Vibrational levels v = 0 to 5 of ¹¹⁵In¹³⁰Te

The ²Σ⁺ state of ¹¹⁵In¹³⁰Te, not rotating and with electron spin ignored, is modelled in cm⁻¹ on the whole line by

H = −0.6221 d²/dx² + V, V = 16250y² − 600y³ − 500y⁴ + 3600y⁵ + 3000y⁶, y = 1 − e⁻ˣ < 1.

Here x = 1.5(r − 2.605) for a bond length r in Å, and the reduced mass 60.973 u gives the kinetic coefficient K = 0.6221. V was fitted to CCSD(T)/def2-TZVPP energies from 2.44 to 2.92 Å (rms error 0.2 cm⁻¹ about its unrounded minimum) and made to keep a single well outside that range; the rounded numbers define H.

Enclose the eigenvalues E₀ < … < E₅. Could a single Morse curve have these 6 levels? All claims are about this model, not about experiment.

Bounds, including derived ones and any figure marked "at least", are rounded outwards (lower ones down, upper ones up). Unless stated otherwise, widths and differences come from the printed numbers.

A lower bound on E₅ from a trial function needs one on E₆ first. The Morse curve M = 15790(y + 0.002)² − 3 lies under V, since V − M ≈ 2.937 − 63.16y + 460y² − 600y³ − 500y⁴ + 3600y⁵ + 3000y⁶ is never negative for y ≤ 1 (Sturm's theorem). Its levels, 198.6181(v + ½) − 0.6221(v + ½)² − 3, are lower bounds by the min–max principle: E₀ ≥ 96.1, E₁ ≥ 293.5, E₂ ≥ 489.6, E₃ ≥ 684.5, E₄ ≥ 878.1, E₅ ≥ 1070.5 and E₆ ≥ 1261.7.

As trial functions take φ_v = exp(−(160.92 − v)x − 161.5e⁻ˣ) L_v^(321.84 − 2v)(323e⁻ˣ), with L a Laguerre polynomial. They are the eigenfunctions of a Morse curve close to 16226(y − 0.000495)², and their mean energies ε and variances σ² are rational. Kato's inequalities, ε − σ²/(β − ε) ≤ E_v ≤ ε + σ²/(ε − α) for E_(v−1) ≤ α < ε < β ≤ E_(v+1), pass each level's best bound so far to its neighbour. Going down, the first step is 1085.89892 − 1.310/(1261.7 − 1085.89892) for E₅. Going up from E₀ ≤ 100.3709, the first step is 300.09775 + 0.7902/199.72685 for E₁.

v | ε | σ² | lower | upper
0 | 100.37088 | 0.4269 | 100.3687 | 100.3709
1 | 300.09775 | 0.7902 | 300.0937 | 300.1018
2 | 498.49079 | 0.6030 | 498.4877 | 498.4939
3 | 695.57341 | 0.5029 | 695.5708 | 695.5760
4 | 891.36860 | 0.7448 | 891.3647 | 891.3725
5 | 1085.89892 | 1.310 | 1085.8914 | 1085.9057

Lehmann's method uses all functions at once: if (H − λ)(H − 1261.7) is negative on a j-dimensional space, at least j levels lie between λ and 1261.7, and as at most 6 lie below that, E_(6−j) > λ. Take exp(−(155.92 + k)x − 161.5e⁻ˣ) for k = 0, …, N − 1, which span φ₀ to φ₅ at N = 6. With Ritz values from above, the widths, in parts per million of the fundamental (199.7 cm⁻¹), are as follows. The first row is the table above, and the others are taken before rounding. Only the first row's time includes optimizing the exponents.

functions | E₀ | E₁ | E₂ | E₃ | E₄ | E₅ | time
one each | 11 | 41 | 31 | 26 | 39 | 72 | 700 ms
N = 6 | <0.001 | 0.0057 | 0.25 | 3.3 | 6.5 | 27 | 6 ms
N = 10 | <0.001 | <0.001 | <0.001 | <0.001 | 0.0099 | 2.0 | 9 ms
N = 14 | <0.001 | <0.001 | <0.001 | <0.001 | <0.001 | <0.001 | 20 ms

For v = 1 and 2, ε is provably below E_v (by up to 0.00055), so the mean alone would have been a false upper bound. The best of these enclosures for ¹¹⁵In¹³⁰Te, rounded outwards, are:

v | E_v | E_v − 2E_(v−1) + E_(v−2)
0 | [100.36889, 100.36890] | –
1 | [300.09807, 300.09808] | –
2 | [498.49134, 498.49135] | [−1.33593, −1.33589]
3 | [695.57319, 695.57320] | [−1.31144, −1.31140]
4 | [891.36740, 891.36741] | [−1.28766, −1.28762]
5 | [1085.89708, 1085.89709] | [−1.26455, −1.26451]

A Morse spectrum has equal second differences, so these levels are not one. Extrapolating it from the lowest three gives 10E₂ − 15E₁ + 6E₀ for v = 5. That lies in [1085.65554, 1085.65585], and is too low by at least 0.24 cm⁻¹.

Gaps and ratios use the printed bounds unless stated. Intermediate decimals and uncertified values are each rounded from full precision.